Two coupled potential curves

(a) A particle on the line with two internal states has H = −d²/dx² + [[V₁, C], [C, V₂]] (ħ²/2m = 1), with V₁ = x² + x, V₂ = x² − 6x and C = 5x. Enclose its lowest energy E₀.
(b) As in (a), with V₁ = x² + 2x.
(c) As in (a), with V₁ = x² + 4x.

Bounds are rounded outwards (lower ones down, upper ones up). Gaps and percentages come from the rounded numbers as printed.

(a) Each channel obeys −d²/dx² ≥ W′ − W² with a W of its own. So with Uᵢ = Vᵢ + Wᵢ′ − Wᵢ², H ≥ E if U₁ > E and (U₁ − E)(U₂ − E) ≥ C² everywhere.

Take W₁ = W₂ = x/2 − 2, and E = −91/5. Then
  U₁ − E = 3x²/4 + 3x + 147/10 = (3/4)(x + 2)² + 117/10
  U₂ − E = 3x²/4 − 4x + 147/10
  (U₁ − E)(U₂ − E) − C² = 9x⁴/16 − 3x³/4 − 299x²/20 − 147x/10 + 21609/100 = (9/16)(x² − 2x/3 − 17)² + (183/52)(x − 39/10)² + 211x²/520
so E₀ ≥ −91/5 = −18.2.

Take W₁ = x/5 − 6/5 and W₂ = 4x/5 − 16/5, and E = −18. Then
  U₁ − E = 24x²/25 + 37x/25 + 419/25 = (24/25)(x + 37/48)² + 7771/480
  U₂ − E = 9x²/25 − 22x/25 + 214/25
  (U₁ − E)(U₂ − E) − C² = 216x⁴/625 − 39x³/125 − 7532x²/625 − 52x/25 + 89666/625 = (216/625)(x² − 65x/144 − 19)² + (60671/60000)(x − 18480/4667)² + 127862/44875
so E₀ ≥ −18.

Upper bound. Put exp(−a(x − bᵢ)²/2) in channel i, with overlap exp(−a(b₁ − b₂)²/4). For a = 1, b₁ = 13/3 and b₂ = 13/3, the channels' energies are 1/2 + 1/2 + 208/9 = 217/9 and 1/2 + 1/2 − 65/9 = −56/9, and their coupling is 65/3. So E₀ ≤ 161/18 − √((91/6)² + 4225/9) < −17.503.

So −18.000 ≤ E₀ ≤ −17.503, a gap of 50% of the height above the lower adiabatic curve's minimum (1.00). Numerically (uncertified) E₀ ≈ −17.5041. On the same scale the lower bounds −18.200 and −18.000 miss it by 70% and 50%, and the upper by 0.11%.

(b) Take W₁ = W₂ = x/2 − 2, and E = −52/3. Then
  U₁ − E = 3x²/4 + 4x + 83/6 = (3/4)(x + 8/3)² + 17/2
  U₂ − E = 3x²/4 − 4x + 83/6
  (U₁ − E)(U₂ − E) − C² = 9x⁴/16 − 81x²/4 + 6889/36 = (9/16)(x² − 18)² + 82/9
so E₀ ≥ −52/3 > −17.334.

Take W₁ = x/4 − 3/4 and W₂ = 3x/4 − 3, and E = −103/6. Then
  U₁ − E = 15x²/16 + 19x/8 + 809/48 = (15/16)(x + 19/15)² + 307/20
  U₂ − E = 7x²/16 − 3x/2 + 107/12
  (U₁ − E)(U₂ − E) − C² = 105x⁴/256 − 47x³/128 − 9853x²/768 − 197x/48 + 86563/576 = (x − 13/3)²[(105/256)(x + 136/35)² + 729/1120] + (1/4)(x − 223/24)² + 145/768
so E₀ ≥ −103/6 > −17.167.

For a = 1, b₁ = 13/3 and b₂ = 13/3, the channels' energies are 1/2 + 1/2 + 247/9 = 256/9 and 1/2 + 1/2 − 65/9 = −56/9, and their coupling is 65/3. So E₀ ≤ 100/9 − √((52/3)² + 4225/9) = 100/9 − 13√41/3 < −16.635.

So −17.167 ≤ E₀ ≤ −16.635, a gap of 53% of the height above the lower adiabatic curve's minimum (1.00). Numerically (uncertified) E₀ ≈ −16.6531. On the same scale the lower bounds −17.334 and −17.167 miss it by 68% and 51%, and the upper by 1.8%.

(c) Take W₁ = W₂ = x/3 − 1, and E = −49/3. Then
  U₁ − E = 8x²/9 + 14x/3 + 47/3 = (8/9)(x + 21/8)² + 229/24
  U₂ − E = 8x²/9 − 16x/3 + 47/3
  (U₁ − E)(U₂ − E) − C² = 64x⁴/81 − 16x³/27 − 595x²/27 − 94x/9 + 2209/9 = (64/81)(x² − 3x/8 − 47/3)² + (17/9)(x − 47/9)² + 175x²/243
so E₀ ≥ −49/3 > −16.3334.

Take W₁ = 0 and W₂ = 2x/3 − 8/3, and E = −79/5. Then
  U₁ − E = x² + 4x + 79/5 = (x + 2)² + 59/5
  U₂ − E = 5x²/9 − 22x/9 + 421/45
  (U₁ − E)(U₂ − E) − C² = 5x⁴/9 − 2x³/9 − 749x²/45 − 6x/5 + 33259/225 = (5/9)(x² − x/5 − 16)² + (10/9)(x − 107/50)² + 1141/2250
so E₀ ≥ −79/5 = −15.8.

For a = 1, b₁ = 4 and b₂ = 4, the channels' energies are 1/2 + 1/2 + 32 = 33 and 1/2 + 1/2 − 8 = −7, and their coupling is 20. So E₀ ≤ 13 − √(20² + 400) = 13 − 20√2 < −15.2842.

So −15.8000 ≤ E₀ ≤ −15.2842, a gap of 52% of the height above the lower adiabatic curve's minimum (1.00). Numerically (uncertified) E₀ ≈ −15.28553. On the same scale the lower bounds −16.3334 and −15.8000 miss it by 105% and 51%, and the upper by 0.13%.